⁴⁶V in the f7/2–p3/2 shell model with a Gaussian force, spin 1

⁴⁶V is modelled as three protons and three neutrons outside an inert ⁴⁰Ca core, in the finite basis of the orbits 0f7/2 and 1p3/2 at ε = 0 and 2.1 MeV. They interact only through the force v exp(−r₁₂²/b²), for oscillator orbitals of length b, with v = −30, −30, 6 and 6 MeV in triplet-even, singlet-even, triplet-odd and singlet-odd states. Bound E, the lowest of the 278 levels with spin I = 1.

Bounds are rounded outwards (lower ones down, upper ones up). Gaps come from the printed numbers.

Diagonal elements of the interaction V, in MeV:
f7/2–f7/2, J = 0…7: −1.79, −0.94, −0.65, −0.77, −0.28, −0.79, −0.14, −1.94
f7/2–p3/2, J = 2…5: −0.67, −0.93, −0.42, −1.92 (T = 0) and −1.10, −0.08, −0.35, 0.22 (T = 1)
p3/2–p3/2, J = 0…3: −1.77, −1.03, −0.44, −1.75
Between J = 0 pairs in f7/2, p3/2, V ≈ [−1.79, −0.64; −0.64, −1.77].

Average over all determinants of protons (f7/2)³, neutrons (f7/2)³. Pair counts times means of the unrounded V, isospin 0 then 1, are 5.0625·(−1.278) + 9.9375·(−0.335) for f7/2–f7/2. With Σε = 0, this centroid, taken without regard to spin, is −9.80.

H is the sum over 15 pairs of V + (ε₁ + ε₂)/5, whose lowest eigenvalues, with their (J, T), are at least −2.132 (0, 1), −1.941 (7, 0), −1.851 (5, 0) and −1.446 (3, 0). So E ≥ 15·(−2.132) ≥ −31.98. By Yang's bound one pair state holds at most 6·20/(2·24) = 5/2 pairs, so filling the multiplets gives E ≥ (15/2)·(−2.132) + (15/2)·(−1.941) ≥ −30.55.

Minimizing ⟨H⟩ over two-body density matrices that obey necessary conditions gives a lower bound. Coupled to good angular momentum, the matrix has 30 entries, with ⟨I²⟩ = 2 (which fixes the spin only on average). D, Q and G require ⟨O†O⟩ ≥ 0 for O = aa, a†a† and a†a, and T1 and T2 require ⟨O†O + OO†⟩ ≥ 0 for a†a†a† and a†a†a, in blocks labelled by the rank and isospin of O. Where a row's optimum clearly violates a block not yet imposed, one is named.
conditions | blocks, largest size | E ≥ | gap | violated eigenvalue | time
D | 12, 3 | −30.82 | 384% | G(1, 1): −0.55 | 10 ms
DQ | 24, 3 | −30.82 | 384% | G(1, 1): −0.55 | 20 ms
DG | 28, 4 | −18.53 | 101% | T2(9/2, 1/2): −0.076 | 30 ms
DQG | 40, 4 | −18.53 | 101% | T2(9/2, 1/2): −0.076 | 40 ms
+T1 | 58, 12 | −18.53 | 101% | T2(9/2, 1/2): −0.076 | 70 ms
+T2 | 79, 34 | −17.15 | 69% | – | 0.3 s
From above, diagonalization (4,176 states, 1 s) gives −14.14. So −17.15 ≤ E ≤ −14.14 MeV, with the lower bound from the +T2 row, whose own certificate isn't printed. Gaps to that upper bound are shares of 4.34 MeV, the trial state's gain below the centroid.

In the trial state, the DQG certificate's squares make up its gap of 4.39 MeV (G 79%, D 21%). Of its 16 G blocks, these matter most. Listed, from unrounded values, are the lowest eigenvalue at the DQ optimum, the MeV lost if the block is dropped, its squares' value in the trial state, and the main transitions in its leading square.
block | eigenvalue | loss | value | transitions
(0, 1) | −0.15 | 5.7 | 0.04 | 54% f7/2→f7/2, 46% p3/2→p3/2
(3, 0) | −0.47 | 0.70 | 0.71 | 44% p3/2→p3/2, 33% f7/2→f7/2, 18% p3/2→f7/2
(5, 0) | −0.52 | 0.64 | 0.76 | 62% p3/2→f7/2, 20% f7/2→f7/2, 18% f7/2→p3/2
(1, 1) | −0.55 | 0.39 | 0.64 | 56% f7/2→f7/2, 44% p3/2→p3/2
(7, 0) | −0.53 | 0.33 | 1.14 | 100% f7/2→f7/2
(1, 0) | −0.43 | 0.096 | 0.15 | 95% p3/2→p3/2, 5% f7/2→f7/2

The orbits' occupations (uncertified), and the number of pairs in the fullest J = 0 isotriplet:
optimum | f7/2 | p3/2 | pairs
DQ | 5.15 | 0.85 | 8.95
DQG | 5.11 | 0.89 | 2.88
+T1 | 5.11 | 0.89 | 2.88
+T2 | 5.47 | 0.53 | 2.28
diagonalization | 5.34 | 0.66 | 0.60

With ⟨H⟩ ≤ −14.14 added, the last rung proves that the lowest state has, on average, 3.21 to 6.00 nucleons in f7/2 and 0.00 to 2.79 in p3/2.